A sum of squares for an Ising–XXZ model on a pentagon

Each site has a spin ½ with Pauli matrices X, Y, Z, and a string is a product of these. Enclose the lowest eigenvalue E₀ of
  (a) H = Z₁Z₂ + Z₁Z₅ + Z₂Z₃ + Z₃Z₄ + Z₄Z₅ + X₄X₅ + Y₄Y₅ + X₂X₃ + Y₂Y₃
  (b) H = Z₁Z₂ + Z₁Z₅ + Z₂Z₃ + Z₃Z₄ + Z₄Z₅ + 2X₂X₃ + 2Y₂Y₃ + 2X₁X₅ + 2Y₁Y₅

Bounds are rounded outwards (lower ones down, upper ones up). Unless stated otherwise, percentages come from the rounded numbers as printed.

(a) Giving each term its own lowest eigenvalue, E₀ ≥ −9. The aim is to write the energy as a constant plus squares A†A, whose means cannot be negative. H is unchanged by the site permutation (2 5)(3 4). Average the ground state over the group that this generates, and write ≃ between operators that then have equal means. Then H ≃ 2Z₁Z₂ + 2Z₂Z₃ + Z₃Z₄ + 2X₂X₃ + 2Y₂Y₃. In A†A, two strings with real coefficients leave a cross term only if they commute, and a relative factor i reverses that. Take
  A₁ = X₄X₅ − Y₄Y₅ − iZ₁Y₄X₅ − iZ₁X₄Y₅
    A₁†A₁ = 4 + 4Z₄Z₅ + 4Z₁Z₄ + 4Z₁Z₅ ≃ 4 + 4Z₂Z₃ + 4Z₁Z₃ + 4Z₁Z₂
  A₂ = 6 + 2Z₃Z₄ + 4X₄X₅ + 2Y₄Y₅ − 3Z₁Z₄
    A₂² = 69 + 24Z₃Z₄ + 48X₄X₅ + 24Y₄Y₅ − 36Z₁Z₄ − 12Z₁Z₃ − 16Z₄Z₅ ≃ 69 + 24Z₃Z₄ + 48X₂X₃ + 24Y₂Y₃ − 48Z₁Z₃ − 16Z₂Z₃
Let W = 12A₁†A₁ + A₂², and compare it with the energy term by term:
operator | coefficient in W | in 24H
Z₁Z₂ | 12·4 = 48 | 48
Z₂Z₃ | 12·4 − 16 = 32 | 48
Z₃Z₄ | 24 | 24
X₂X₃ | 48 | 48
Y₂Y₃ | 24 | 48
Z₁Z₃ | 12·4 − 48 = 0 | 0
1 | 12·4 + 69 = 117 | 0
So 24H ≃ W − 117 + 16Z₂Z₃ + 24Y₂Y₃. As ⟨W⟩ ≥ 0 and no string's mean exceeds 1 in size, E₀ ≥ (−117 − 16 − 24)/24 = −157/24 ≥ −6.5417.

For an upper bound, start from the uniform mixture with Z₂Z₃ = Y₂Y₃ = Z₄Z₅ = Y₄Y₅ = −1. With c = cos θ and s = sin θ, U = exp(iθG/2) has U†PU = cP + i·sPG if P anticommutes with G. Apply U in turn for
  G = Z₁X₂Y₃, c₁ = 15/17, s₁ = −8/17
  G = Y₂X₃Z₄, c₂ = 40/41, s₂ = −9/41
  G = Z₁Y₄X₅, c₃ = 40/41, s₃ = −9/41
Only products of the fixed strings have nonzero means in the starting state, so ⟨Z₁Z₂⟩ = s₁c₂ = −320/697, ⟨Z₁Z₅⟩ = c₂s₃ = −360/1681, ⟨Z₂Z₃⟩ = ⟨Z₄Z₅⟩ = −1, ⟨Z₃Z₄⟩ = c₁s₂c₃ + s₁s₃ = −144/1681, ⟨X₄X₅⟩ = ⟨Y₄Y₅⟩ = −c₂c₃ = −1600/1681, ⟨X₂X₃⟩ = ⟨Y₂Y₃⟩ = −c₁c₂ = −600/697. This gives ⟨H⟩ = −320/697 − 360/1681 − 1 − 144/1681 − 1 − 1600/1681 − 1600/1681 − 600/697 − 600/697 ≤ −6.3842.

Hence −6.5417 ≤ E₀ ≤ −6.3842, a gap of 2.5% of the trial energy's depth below the spectrum's mean (at 0). Numerically (uncertified) E₀ ≈ −6.4186, so the lower bound has 78% of the slack. Of the unrounded lower bound's slack in the ground state, in shares rounded to add up, the squares in turn hold 0%, 46%, and the leftover terms 54%.

(b) Term by term, E₀ ≥ −13. H is unchanged by the site permutation (1 2)(3 5). Average the ground state over the group that this generates, and write ≃ between operators that then have equal means. Then H ≃ Z₁Z₂ + 2Z₁Z₅ + 2Z₃Z₄ + 4X₁X₅ + 4Y₁Y₅. Take
  A₁ = 9 + Z₁Z₂ + 2Z₄Z₅ + 4X₁X₅ + 4Y₁Y₅
    A₁² = 118 + 18Z₁Z₂ + 36Z₄Z₅ + 72X₁X₅ + 72Y₁Y₅ + 4Z₁Z₂Z₄Z₅ − 32Z₁Z₅ ≃ 118 + 18Z₁Z₂ + 36Z₃Z₄ + 72X₁X₅ + 72Y₁Y₅ + 4Z₁Z₂Z₃Z₄ − 32Z₁Z₅
  A₂ = Z₁Z₂ + Z₂Z₅
    A₂² = 2 + 2Z₁Z₅
Let W = A₁² + 34A₂²:
operator | in W | in 18H
Z₁Z₂ | 18 | 18
Z₁Z₅ | −32 + 34·2 = 36 | 36
Z₃Z₄ | 36 | 36
X₁X₅ | 72 | 72
Y₁Y₅ | 72 | 72
Z₁Z₂Z₃Z₄ | 4 | 0
1 | 118 + 34·2 = 186 | 0
So 18H ≃ W − 186 − 4Z₁Z₂Z₃Z₄. Thus E₀ ≥ (−186 − 4)/18 = −95/9 ≥ −10.5556.

For an upper bound, take these blocks side by side (unnormalized, with Z = 1 on ↑):
  4|↑↓⟩ − 5|↓↑⟩ on sites 1 and 5, with ⟨Z₁⟩ = −9/41, ⟨Z₅⟩ = 9/41, ⟨X₁X₅⟩ = ⟨Y₁Y₅⟩ = −40/41, ⟨Z₁Z₅⟩ = −1
  4|↑↓↓⟩ − 5|↓↑↓⟩ on sites 2, 3 and 4, with ⟨Z₂⟩ = ⟨Z₃Z₄⟩ = −9/41, ⟨Z₄⟩ = ⟨Z₂Z₃⟩ = −1, ⟨X₂X₃⟩ = ⟨Y₂Y₃⟩ = −40/41
A term's mean is the product of its parts' means in the blocks. This gives ⟨H⟩ = (−9/41)·(−9/41) − 1 − 1 − 9/41 + (−1)·(9/41) + 2·(−40/41) + 2·(−40/41) + 2·(−40/41) + 2·(−40/41) ≤ −10.1957.

Hence −10.5556 ≤ E₀ ≤ −10.1957, a gap of 3.5% of the trial energy's depth below the spectrum's mean (at 0). Numerically E₀ ≈ −10.2544, so the lower bound has 84% of the slack. The squares hold 12%, 0%, and the leftover terms 88%.